22 strictly correlated electrons in a Gaussian dot with a Gaussian core

In the continuous plane, 22 electrons have a density ρ that is the sum of a part ∝ exp(−r²), holding 8, and a part ∝ exp(−r²/9), holding 14. Pairs at distance d repel with w = 1/d. V is the least mean repulsion of any plan, a joint distribution of the 22 positions with density ρ.

Bounds on V and on integrals are rounded outwards (lower ones down, upper ones up), and percentages come from the printed numbers unless stated otherwise. The tangent's constant term is rounded down.

For a closed-form bound, project each position stereographically to a unit vector X in three dimensions, with r = 1.2 on the equator. Then 1/d = cc′/|X − X′| for c² = 2.4/(1.44 + r²). By its tangent in |X − X′|² near 1.45², 1/|X − X′| is at least 0.7064 + 0.328 X·X′. The pair sums are squares of Σc and ΣcX less self-terms, and a mean square is at least the squared mean. With ∫ρc ≥ 16.91, ∫ρc² ≤ 15.05 and |∫ρcX| ≥ 0.74, this gives V ≥ ½[0.7064(16.91² − 15.05) + 0.328(0.74² − 15.05)] ≥ 93.

Upper bounds. The mean number N(r) within r is 1, 2, … at r = 0.331, 0.480, 0.604, 0.718, 0.828, 0.940, 1.05, 1.18, 1.31, 1.46, 1.63, 1.82, 2.03, 2.26, 2.50, 2.76, 3.04, 3.36, 3.72, 4.18, 4.87. Cut ρ into 2200 thin annuli of equal weight, deal them into 100 equally likely configurations, optimize each one's angles and rotate it at random. Placing electrons at N(r) = t, 1 + t, 2 + t, … for 0 < t < 1 gives V ≤ 107.913, the zigzag t, 2 − t, 2 + t, 4 − t, 4 + t, … gives 107.767, and annealing the deal gives 107.663 (15 s).

Lower bounds. Suppose w ≥ g = u(r) + u(r′) + Σ_{l≤L} K_l(r, r′) cos lθ at all radii and mutual angles θ, where each kernel K_l is positive semidefinite. Summed over all pairs and self-pairs, its term is a sum of squared multipole moments, which average at least those of ρ (zero for l > 0). So V ≥ 21∫ρu + ½∬ρρK₀ − ½Σ∫ρK_l(r, r). A semidefinite program finds g in 22 radial splines, and interval arithmetic checks it everywhere, lowering it slightly where needed. Gaps to the best plan are relative to its repulsion:
L | unknowns | V ≥ | gap | time | g at r = r′ = 1.6
0 | 253 | 76.778 | 29% | 6 s | 0.312
1 | 506 | 96.620 | 10% | 11 s | 0.441 + 0.193 cos θ
2 | 759 | 103.473 | 3.9% | 12 s | 0.514 + 0.292 cos θ + 0.090 cos 2θ
3 | 1012 | 106.120 | 1.4% | 14 s | 0.561 + 0.361 cos θ + 0.144 cos 2θ + 0.045 cos 3θ
4 | 1265 | 107.133 | 0.49% | 15 s | 0.592 + 0.408 cos θ + 0.180 cos 2θ + 0.073 cos 3θ + 0.022 cos 4θ
6 | 1771 | 107.554 | 0.10% | 23 s | 0.623 + 0.460 cos θ + 0.223 cos 2θ + 0.107 cos 3θ + 0.046 cos 4θ + 0.016 cos 5θ + 0.004 cos 6θ
8 | 2277 | 107.563 | 0.093% | 39 s | 0.623 + 0.462 cos θ + 0.225 cos 2θ + 0.109 cos 3θ + 0.048 cos 4θ + 0.018 cos 5θ + 0.005 cos 6θ + 0.001 cos 7θ
Terms of g under 0.0005 in size are left out.

So 107.563 ≤ V ≤ 107.663. What follows is uncertified. In the best plan, multipole fluctuations account for 6% of the unrounded gap (l = 0), 7% (l = 1), 6% (l = 2), 3% (l = 3), 5% (l = 4) and 3% (l = 7). The rest is any other l, w − g on the plan's pairs, and discretization.

The bound's derivative approximates the Kantorovich potential v = δV/δρ; a trap −v would balance the repulsion. The last three columns are averages over the best plan, for an electron at r and for the count within r:
r | N(r) | ρ | v − v(6.2) | r² × outward force | distance to nearest neighbour | count's variance
0.15 | 0.21 | 3.0 | 13.8 | 0.04 | 0.64 | 0.2
0.25 | 0.58 | 2.9 | 13.5 | 0.17 | 0.64 | 0.2
0.59 | 2.88 | 2.3 | 12.2 | 1.71 | 0.64 | 0.3
0.85 | 5.20 | 1.7 | 10.9 | 3.87 | 0.70 | 0.5
1.1 | 7.38 | 1.2 | 9.54 | 6.24 | 0.77 | 0.4
1.4 | 9.61 | 0.76 | 8.09 | 8.80 | 0.88 | 0.5
1.8 | 11.92 | 0.45 | 6.49 | 11.55 | 1.1 | 0.5
2.4 | 14.59 | 0.27 | 4.69 | 14.69 | 1.5 | 0.3
3 | 16.85 | 0.18 | 3.37 | 17.11 | 1.8 | 0.4
3.8 | 19.19 | 0.10 | 2.09 | 19.27 | 2.2 | 0.4
5.3 | 21.38 | 0.022 | 0.579 | 21.03 | 3.1 | 0.2
6.2 | 21.80 | 0.0069 | 0 | 21.38 | 3.8 | 0.2

How closely the rounded series for g follow w at r = r′ = 1.6 (rounded and not yet lowered, they can slightly exceed it):
θ | w | L = 1 | L = 2 | L = 4 | L = 8
15° | 2.394 | 0.627 | 0.874 | 1.205 | 1.370
30° | 1.207 | 0.608 | 0.812 | 1.024 | 1.090
45° | 0.817 | 0.577 | 0.720 | 0.807 | 0.813
60° | 0.625 | 0.538 | 0.615 | 0.622 | 0.623
75° | 0.513 | 0.491 | 0.512 | 0.501 | 0.511
90° | 0.442 | 0.441 | 0.424 | 0.434 | 0.441
105° | 0.394 | 0.391 | 0.360 | 0.393 | 0.393
120° | 0.361 | 0.345 | 0.323 | 0.360 | 0.360
150° | 0.324 | 0.274 | 0.306 | 0.318 | 0.323
180° | 0.312 | 0.248 | 0.312 | 0.313 | 0.311

Each program's dual is a relaxed pair distribution. In any plan 22 + 2⟨Σ_{i<j} cos lθ⟩ is a mean square, but these distributions need to keep it nonnegative only for l ≤ L:
l | L = 1 | L = 2 | L = 4 | L = 8 | plan
1 | 0.4 | 0.1 | 0.2 | 0.1 | 0.1
2 | −428 | 2.1 | 1.2 | 1.6 | 1.9
3 | 82 | −404 | 1.5 | 1.0 | 0.6
4 | 447 | 107 | 7 | 5 | 5
5 | −73 | 49 | −283 | 8 | 5
6 | −365 | 387 | 143 | 4 | 12